Certifying the spin gap of a C₁₂H₁₂ non-Kekulé diradical with one square in the Pariser–Parr–Pople model

The molecule is C₁₂H₁₂, with the SMILES [CH2]C(=C)C(=C)C=CC1=CC([CH2])=C1. Its 12 carbons, numbered in that order, have one π orbital each, and the 12 bonds are 1–2–3, 4–5, 6–7–8–9–10–11, 2–4, 4–6, 8–12 and 10–12. The Hamiltonian is H = −t Σ hᵢⱼ + U Σ nᵢ↑nᵢ↓ + Σ Vᵢⱼ(nᵢ − 1)(nⱼ − 1), where hᵢⱼ = Σσ (c†ᵢσ cⱼσ + h.c.) hops along a bond. Here t = 2.4 eV and U = 11.26 eV. The geometry is idealized as flat, with bonds of 1.4 Å, regular rings, radial bonds from the rings and 120° angles in the chains; 1–2–4–5, 2–4–6–7, 4–6–7–8 and 6–7–8–12 are trans. The last sum has each pair of atoms once. At r Å apart, Vᵢⱼ is Ohno's form U/√(1 + (Ur/14.4)²) rounded to 0.01 eV, which at the shortest distances gives 7.59 eV at 1.40 Å, 6.11 eV at 1.98 Å and 5.25 eV at 2.425 Å.

For 12 π electrons in this finite lattice model, E(S) is the lowest energy with total spin S. Which spin lies lowest, and by how much?

Bounds are rounded outwards (lower ones down, upper ones up). Gaps and ratios come from the rounded numbers.

The Hückel levels are ±5.492, ±4.868, ±3.171, ±2.098, ±0.895 and 0 (twice) eV, so 12 free electrons leave an open shell, with two in the two orbitals at 0 eV. That level is spanned by |1⟩ − |3⟩ and |9⟩ − |12⟩, which share no atom. Atoms 1, 3, 4, 7, 9, 11 and 12 form one sublattice, against five in the other, so Ovchinnikov's rule suggests S = 1. The table has the first four of the seven possible spins.

S | multiplets | free electrons | E(S) ≤ (Lanczos vector)
0 | 226,512 | −33.05 | −23.4645
1 | 382,239 | −33.05 | −23.4789
2 | 196,625 | −31.26 | −22.1467
3 | 44,044 | −27.06 | −19.1063

The trial states suggest Δ = E(0) − E(1) ≈ 0.0144 eV, but a positive lower bound on Δ needs a lower bound on E(0) above −23.4789 eV. We minimize ⟨H⟩ over moments for which ⟨A†B⟩ is a positive semidefinite matrix, and verify the dual solution in interval arithmetic. The sector enters as ⟨A†Z⟩ = 0 for Z = Σnᵢ − 12 and the total Sᶻ − S and S⁺, which annihilate a multiplet's top state. Moments are averaged over particle–hole conjugation. Rung 0 draws A and B from 1, cᵢσ, nᵢ, nᵢ↑nᵢ↓, cᵢ↑cᵢ↓ and the spins Sᵢ, and each later rung adds a family, all together with adjoints, spin-rotated images and i ↔ j.

rung | added | moments | seconds | E(0) ≥ | E(1) ≥ | Δ ≥ | Δ ≤
0 | – | 311 and 552 | 0.3 | −33.0491 | −33.0491 | −9.5702 | 9.5846
1 | nᵢ↓cᵢ↑ on the 12 atoms | 408 and 750 | 0.5 | −28.0911 | −27.8110 | −4.6122 | 4.3465
2 | c†ᵢσ cⱼσ′ and cᵢσ cⱼσ′ on the 12 bonds | 870 and 1855 | 4.5 | −25.4165 | −25.0455 | −1.9376 | 1.5810
3 | Sᶻᵢcⱼ↑ + S⁻ᵢcⱼ↓ on the 12 bonds | 1210 and 2535 | 9.1 | −24.6052 | −24.4079 | −1.1263 | 0.9434
4 | nᵢcⱼ↑ on the 12 bonds | 1750 and 3629 | 27 | −24.2663 | −24.1308 | −0.7874 | 0.6663

No rung proves Δ > 0: the last leaves 0.8018 eV between the bounds on E(0), which is 56 times the expected gap. The differences of each rung's two lower bounds, −0.2801, −0.3710, −0.1973 and −0.1355 eV from rung 1 on, are only estimates, and rungs 1, 2, 3 and 4 have the sign opposite to the trial states'.

Fixing Sᶻ = 0 alone could never prove this order, since the triplet has such a component too. At rung 2 the bound with no condition on the spin is −25.4282 eV, against −25.4165 eV for S = 0.

Some uncertified moments at rung 4, beside the trial states', are:

moment | S = 0, optimum | S = 0, trial | S = 1, optimum | S = 1, trial
⟨Sᶻ₁⟩ | 0.000 | 0.000 | 0.270 | 0.294
⟨Sᶻ₂⟩ | 0.000 | 0.000 | −0.058 | −0.071
⟨Sᶻ₃⟩ | 0.000 | 0.000 | 0.267 | 0.288
⟨Sᶻ₄⟩ | 0.000 | 0.000 | 0.011 | 0.028
⟨Sᶻ₅⟩ | 0.000 | 0.000 | 0.018 | −0.056
⟨Sᶻ₆⟩ | 0.000 | 0.000 | 0.003 | −0.041
⟨Sᶻ₇⟩ | 0.000 | 0.000 | 0.016 | 0.036
⟨Sᶻ₈⟩ | 0.000 | 0.000 | −0.028 | −0.064
⟨h₁₂⟩ | 1.227 | 1.243 | 1.232 | 1.241
⟨h₂₃⟩ | 1.235 | 1.260 | 1.242 | 1.258
⟨h₂₄⟩ | 0.717 | 0.606 | 0.687 | 0.617
⟨h₄₅⟩ | 1.487 | 1.603 | 1.475 | 1.589
⟨h₄₆⟩ | 0.885 | 0.774 | 0.906 | 0.785
⟨h₆₇⟩ | 1.457 | 1.560 | 1.434 | 1.550
⟨h₇₈⟩ | 0.967 | 0.797 | 0.978 | 0.808
⟨h₈₉⟩ | 1.009 | 1.069 | 1.005 | 1.065
electrons per orbital at −2.098 | 1.904 | 1.885 | 1.898 | 1.883
electrons per orbital at −0.895 | 1.753 | 1.798 | 1.718 | 1.787
electrons per orbital at 0.000 | 1.000 | 1.000 | 1.000 | 1.000
electrons per orbital at 0.895 | 0.247 | 0.202 | 0.282 | 0.213

For the plain Hubbard model on the same graph, in units of t, the first rungs give these lower bounds on Δ.

model | E(1) ≤ | E(0) ≤ | difference | rung 1 | rung 2 | rung 3
Hubbard, U = 1t | −11.262 | −11.260 | 0.002 | −0.336 | −0.294 | −0.111
Hubbard, U = 2t | −9.228 | −9.221 | 0.007 | −0.723 | −0.648 | −0.240
Hubbard, U = 4t | −6.411 | −6.395 | 0.016 | −1.212 | −1.081 | −0.392